Glauber dynamics of a lattice gas on the honeycomb bilayer

Every site of the honeycomb bilayer (each site has 3 in-plane bonds and 1 interlayer bond) has a particle (●) or none (○). A configuration's weight has a factor 1/2 per in-plane bond with both ends occupied, 0 per interlayer bond with both ends occupied and 1/2 per particle. At rate 1 each site is redrawn given the rest. Bound the generator's least nonzero decay rate Δ, for all large periodic systems whose sides are multiples of 6 cells.

All bounds and ranges are rounded outwards (lower limits down, upper ones up). The percentage width comes from the printed bounds.

Dobrushin's bound. A one-site difference between two coupled copies heals at rate 1. It spreads to a neighbour no faster than its influence, the total variation by which it changes that neighbour's law. So Δ ≥ 1 − Σ influence. Throughout, outside neighbours are treated as independent, even if shared or adjacent, which only adds cases. A site's law, as one neighbour (the partner) changes, with one row for each value of its odds:
other neighbours | odds ●:○ without the partner | P(●) if the partner is ●, ○ | influence
in-plane bond:
in-plane ●●, interlayer ● | 0:1 | 0, 0 | 0
in-plane ●●, interlayer ○ | 1:8 | 1/17, 1/9 | 8/153
in-plane ●○, interlayer ○ | 1:4 | 1/9, 1/5 | 4/45
in-plane ○○, interlayer ○ | 1:2 | 1/5, 1/3 | 2/15
interlayer bond:
in-plane ●●● | 1:16 | 0, 1/17 | 1/17
in-plane ●●○ | 1:8 | 0, 1/9 | 1/9
in-plane ●○○ | 1:4 | 0, 1/5 | 1/5
in-plane ○○○ | 1:2 | 0, 1/3 | 1/3
Here 1 − (3·2/15 + 1·1/3) gives Δ ≥ 4/15.

Pairs. Minus the generator is a sum H of projectors hₓ = 1 − (conditional average over site x), which commute unless adjacent, so H² ≥ H + Σ{h,h′} over bonds. Also {h,h′} ≥ −c(h + h′), with c the two sites' maximal correlation given the rest. The largest distinct values:
bond | their odds without each other | joint weights | c²
in-plane | 1:2, 1:2 | [[1,4], [4,8]] | 8²/(5·12·5·12) = 4/225
interlayer | 1:2, 1:2 | [[0,1], [1,2]] | 1²/(1·3·1·3) = 1/9
So the largest c on each bond equals the largest influence, and this gains nothing on Dobrushin.

The coefficient of h may depend on the other sites, which h leaves alone. An exact check shows {h,h′} + ah + a′h′ ≥ 0 with these a, listed by the site's odds without its partner, for partner ●, ○ (a dash where h vanishes):
in-plane bond: 1:8 → 0.19, 0.05; 1:4 → 0.23, 0.07; 1:2 → 0.28, 0.1
interlayer bond: 1:16 → –, 0.06; 1:8 → –, 0.12; 1:4 → –, 0.21; 1:2 → –, 0.34
Over its bonds, a site's a add up to 3·0.19 + 0.06 = 0.63 amid in-plane ●●●, interlayer ○; 0.05 + 2·0.23 + 0.12 = 0.63 amid in-plane ●●○, interlayer ○; 2·0.07 + 0.28 + 0.21 = 0.63 amid in-plane ●○○, interlayer ○; 3·0.1 + 0.34 = 0.64 amid in-plane ○○○, interlayer ○. The largest possible sum is 0.64, so Δ ≥ 0.36.

Clusters. A semidefinite program shares the products in H² among the bonds and the connected sets of k sites, so that each set's Σb{h,h′} + Σah is ≥ 0 for every boundary. Then Δ ≥ 1 − Σa, summed over the sets that contain a site.
k | shapes | boundary cases | Δ ≥ (each a constant) | Δ ≥ (each a depends on the neighbours) | unknowns in the latter | seconds
2 | 2 | 19 | 0.266 | 0.390 | 10 | 0.02
3 | 2 | 96 | 0.343 | 0.427 | 43 | 0.1
4 | 6 | 464 | 0.397 | 0.457 | 115 | 1
Without the positive products of non-neighbours, k = 4 gives 0.408.

Upper bound. Δ ≤ ⟨H²⟩/⟨H⟩ for any test function. Take Σεₓuₓ, with u = 1, 0 on ●, ○ and ε alternating in sign. With dₓ = hₓuₓ, the ratio is 1 + 2Σ_bonds Re(ε*ε′)⟨dd′⟩/Σ_sites |ε|²⟨d²⟩. Each average lies between its extremes over all boundary conditions of a surrounding patch:
patch | ⟨d²⟩ | ⟨dd′⟩ in-plane | ⟨dd′⟩ interlayer | Δ ≤
8 sites (0.01 s) | 0.127 to 0.174 | 0.0098 to 0.0231 | 0.0335 to 0.0465 | 0.639
10 sites (0.01 s) | 0.127 to 0.168 | 0.0102 to 0.0193 | 0.0337 to 0.045 | 0.618
14 sites (0.03 s) | 0.127 to 0.156 | 0.0106 to 0.0156 | 0.034 to 0.0415 | 0.579
20 sites (0.6 s) | 0.141 to 0.153 | 0.0106 to 0.0138 | 0.0346 to 0.0364 | 0.567
Per cell, the last is 1 + (−12·0.0106 − 4·0.0346)/(4·0.153). So 0.457 ≤ Δ ≤ 0.567, a width of 19% of the upper bound.